Pairing of 37 active spin-½ fermions in momentum shells of a periodic square: quasi-spin bounds

Above six frozen levels, the model keeps five levels at ε = 0, 1, 4, 7, 8 (in model units), with room for 4, 8, 8, 4, 8 time-reversed pairs. Of the 37 spin-½ fermions, one in level 3 stays unpaired (seniority 1), and its fixed energy 4 is left out. With p_j pairs in level j, and S₊ = Σ S_j₊ creating a pair in any state,
H = 2 p₂ + 8 p₃ + 14 p₄ + 16 p₅ − G S₊S₋, G = 0.15.
Bound the lowest energy E in this sector.

Bounds are rounded outwards (lower ones down, upper ones up), and the terms that go into them to the safe side. Gaps come from the printed numbers, unless stated otherwise.

Blocking leaves Ω = 4, 8, 7, 4, 8 places for 18 pairs. The levels are quasi-spins 2, 4, 7/2, 2, 4, with S_j₊S_j₋ = p_j(Ω_j − p_j + 1). The Fermi sea p = (4, 8, 6, 0, 0) gives E ≤ 64 − 0.15·(4·1 + 8·1 + 6·2) = 60.4. The total quasi-spin is ≤ 31/2, so its Casimir gives S₊S₋ ≤ 18·14 = 252 and E ≥ 64 − 0.15·252 = 26.2. The state φ that attains 252 fills each level to 18/31, and has energy (18/31)·256 − 37.8 ≤ 110.846.

Schur complement. The state φ draws 18 of 31 places without replacement, so its energy variance is (18·13/30)·[3312/31 − (256/31)²] ≤ 301.4161. Orthogonal to φ the quasi-spin is ≤ 29/2, so S₊S₋ ≤ 17·13 and H ≥ 64 − 0.15·221 = 30.85. With φ's energy rounded down, the lower root of (110.8451 − E)(30.85 − E) = 301.4161 gives E ≥ 27.244.

Barta. No off-diagonal element of H is positive, so E is at least the least local energy Hψ/ψ of any ψ > 0. With the amplitude Π x_j^p_j on each placement of the 18 pairs, Hψ/ψ = Σ 2ε_j p_j − G[18 + (Σ p_j/x_j)(Σ (Ω_j − p_j) x_j)]. For x = 1, 0.876, 0.547, 0.133, 0.133, the five lowest of the 1,161 fillings p and the highest are
(4, 8, 6, 0, 0): 64 − 0.15·(18 + 24.1014·2.143) ≥ 53.552
(4, 2, 0, 4, 8): 188 − 0.15·(18 + 96.5087·9.085) ≥ 53.782
(0, 6, 0, 4, 8): 196 − 0.15·(18 + 97.0749·9.581) ≥ 53.788
(3, 3, 0, 4, 8): 190 − 0.15·(18 + 96.6503·9.209) ≥ 53.792
(1, 5, 0, 4, 8): 194 − 0.15·(18 + 96.9334·9.457) ≥ 53.795
(0, 5, 7, 0, 6): 162 − 0.15·(18 + 63.6177·7.426) ≥ 88.436
So E ≥ 53.552.

Two-level pieces. Write H as a sum of four pieces, each with one step of the spectrum and a share of G, so that E is at least the sum of their minima. With q pairs above level k, a piece is tridiagonal in q, for two quasi-spins that Perron–Frobenius makes maximal.
k | piece | quasi-spins | q | lowest ≥
1 | 2 q − 0.0015 S₊S₋ | 2, 27/2 | 14 to 18 | 27.6991
2 | 6 q − 0.0285 S₊S₋ | 6, 19/2 | 6 to 18 | 33.1033
3 | 6 q − 0.1185 S₊S₋ | 19/2, 6 | 0 to 12 | −6.7109
4 | 2 q − 0.0015 S₊S₋ | 23/2, 4 | 0 to 8 | −0.1630
Piece 1 has diagonal (27.7, 29.6985, 31.703, 33.7135, 35.73) and off-diagonal −0.0015·(√780, √1152, √1122, √720). Shifted by −27.6991, its pivots are 0.000900, 0.0494, 3.95, 6.01, 8.0 > 0.
Summing all four, E ≥ 53.928.

Pair vibrations (RPA). Close the lowest three levels, with 19 pairs and energy 72. Let b = S_j₋/√Ω_j above and S_j₊/√Ω_j below. Then b†b is at most the number of excitations and [b, b†] ≤ 1, so Bogoliubov's sum of squares for true bosons, if stable, still bounds H from below. The modes solve
4/z + 8/(z − 2) + 7/(z − 8) + 4/(14 − z) + 8/(16 − z) = 1/0.15.
At z = 10.5845 the left side is at most 0.377912 + 0.931913 + 2.708455 + 1.171132 + 1.477242 < 1/0.15, so this chemical potential is stable, and the roots below that are ≤ 0.3446, 3.3413 and 10.5845. Their shifts from the closed levels give the zero-point energy, and the missing pair counts at the chemical potential, so E ≥ 72 − 10.5845 − (0.3446 − 0) − (3.3413 − 2) − (10.5845 − 8) ≥ 57.145.

The projected BCS state (S₁₊ + 0.81 S₂₊ + 0.23 S₃₊ + 0.026 S₄₊ + 0.019 S₅₊)¹⁸|blocked⟩/18! has a squared norm of about 8.31×10⁻⁹, the t¹⁸ coefficient of (1 + t)⁴ (1 + 0.6561 t)⁸ (1 + 0.0529 t)⁷ (1 + 0.000676 t)⁴ (1 + 0.000361 t)⁸. It has ⟨p⟩ ≈ 3.96, 7.89, 5.84, 0.152, 0.164 and, from unrounded values, Σ 2ε_j⟨p_j⟩ ≤ 67.21298 and ⟨S₊S₋⟩ ≥ 56.32037, so E ≤ 67.21298 − 0.15·56.32037 ≤ 58.7650. Barta's least and greatest local energies Hψ/ψ for a converged ψ > 0 (1,161 components, 50 ms) give 58.6430 ≤ E ≤ 58.6431, with ⟨p⟩ ≈ 3.96, 7.89, 5.84, 0.148, 0.164. That upper bound is a gain of 1.7569 on the sea, of which this projected state misses 6.9%.

The column G = 0.15 gives the gap from each lower bound above to 58.6431, as a share of that gain. The other two use their own gains, and retuned, unrounded bounds.
method | G = 0.0375 | G = 0.15 | G = 0.6 | time
Casimir | 12431% | 1847% | 101% | <1 ms
Schur | 15807% | 1787% | 80% | <1 ms
Barta | 772% | 290% | 11% | 0.1 s
two-level pieces | 740% | 268% | 8.6% | 90 ms
bosons | 120% | 85% | 55% | 0.1 s